One electron on the bare nuclei of C₃H₇P (SMILES C/C=C/P)

The 11 nuclei of C₃H₇P are fixed by this idealized Z-matrix, in bohr and degrees:
C1
C2 C1 2.8
C3 C2 2.55 C1 124
P4 C3 3.5 C2 120 C1 180
H5 C1 2.05 C2 110 C3 120
H6 C1 2.05 C2 110 C3 −120
H7 C1 2.05 C2 112 C3 0
H8 C2 2.05 C1 116 H5 −60
H9 C3 2.05 C2 120 C1 0
H10 P4 2.65 C3 98 C2 −150
H11 P4 2.65 C3 99 C2 −50
One nonrelativistic electron in ℝ³ has H = −½Δ − Σ Zᵢ/rᵢ in atomic units. We enclose the deepest levels of this ion, C₃H₇P³⁹⁺.

Bounds are rounded outwards (lower ones down, upper ones up). Percentages come from the printed numbers.

Near a nucleus Z, the other 10 attract by Φ + U₁ + U₂ + …, where the multipole Uₗ has the angular mean square (Mₗrˡ)²/(2l+1), so M₁ is the field. Its 1s level should be near e = −Z²/2 − Φ. Distances are shown rounded, but all sums use them unrounded.
P4: Φ = 6/7.94 + 6/5.26 + 6/3.5 + 2×1/9.04 + 1/8.49 + 1/5.47 + 1/4.86 + 2×1/2.65 ≈ 5.093, so e ≈ −117.593. The fields, 0.49 from C3, 0.22 from C2, 0.14 from H10, 0.14 from H11 and 6 more, combine to M₁ = 0.859; M₂ = 0.150 and M₃ = 0.063.

Cutting space into disjoint balls and their exterior, with Neumann conditions, lowers every level. For a nucleus alone in a ball of radius d, the slopes of hydrogen's regular s and p solutions at Zd give floors, in units of Z²: P (d = 1) has its first two levels above −0.501×225 and −0.126×225; C (d = 0.7) has no level under −0.522×36; H (d = 0.6) has no level under −2.557. In P4's ball the others attract by at most Σ Z/(distance − 1) ≈ 6/6.94 + 6/4.26 + 6/2.5 + 2×1/8.04 + 1/7.49 + 1/4.47 + 1/3.86 + 2×1/1.65, which rounds up to 6.8. The exterior's potential is harmonic, so it is lowest on some ball's surface. For each ball, here are that attraction, the floors under its first two levels, and the floor under the potential on its surface.
ball | others | first | second | surface
C1 | 9.5 | −28.3 | – | −18.1
C2 | 11.8 | −30.6 | – | −20.4
C3 | 12.3 | −31.1 | – | −20.9
P4 | 6.8 | −119.6 | −35.2 | −21.8
H8 (the worst H) | 12.0 | −14.6 | – | −13.7
So at most one level lies under ρ = −35.2, set by P4's second level, and the ground energy is at least −119.6, against −800 for the united atom. The balls tried give no ρ a full hartree above the 1s levels of C, so those aren't enclosed.

With that count, Temple's lower bound lies about σ²/(−35.2 − e) under the energy of a trial function with variance σ². A plain 1s has σ² ≈ M₁²/Z² + 9M₂²/2Z⁴ + 45M₃²/Z⁶. The factor 1 + Σ Uₗ(1/(lZ²) + r/((l+1)Z)), over l ≤ L, cancels those multipoles and gains about 9M₁²/4Z⁴ + 15M₂²/2Z⁶ + 525M₃²/8Z⁸.
P4: σ² ≈ 0.859²/225 + 0.150²/11250 + 0.063²/253125 ≈ 0.0033, and with every remainder bounded it is at most 0.0033, costing 0.0033/82.4 = 4.0×10⁻⁵. Polarizing gains 3.3×10⁻⁵ + 1.5×10⁻⁸ + 1.0×10⁻¹⁰, and leaves σ² ≤ 2.2×10⁻⁶, 2.5×10⁻⁸, 7.9×10⁻⁹ for L = 1, 2, 3.

Temple's and Ritz's bounds take 0.1 s of interval arithmetic. The table has the level's enclosure without polarization, its widths before rounding as L grows, and the best enclosure.
level | near | L=0 | widths at L=1, 2, 3 | best | width/Φ
1 | P4 | [−117.592772, −117.592731] | 3×10⁻⁸, 3×10⁻¹⁰, 9×10⁻¹¹ | [−117.592764066, −117.592764065] | 2×10⁻⁸%

To more digits P4's e is in [−117.5927313, −117.5927312], so level 1 lies between 3.27×10⁻⁵ and 3.29×10⁻⁵ below it. The balls' −119.6 was 1.7% too low.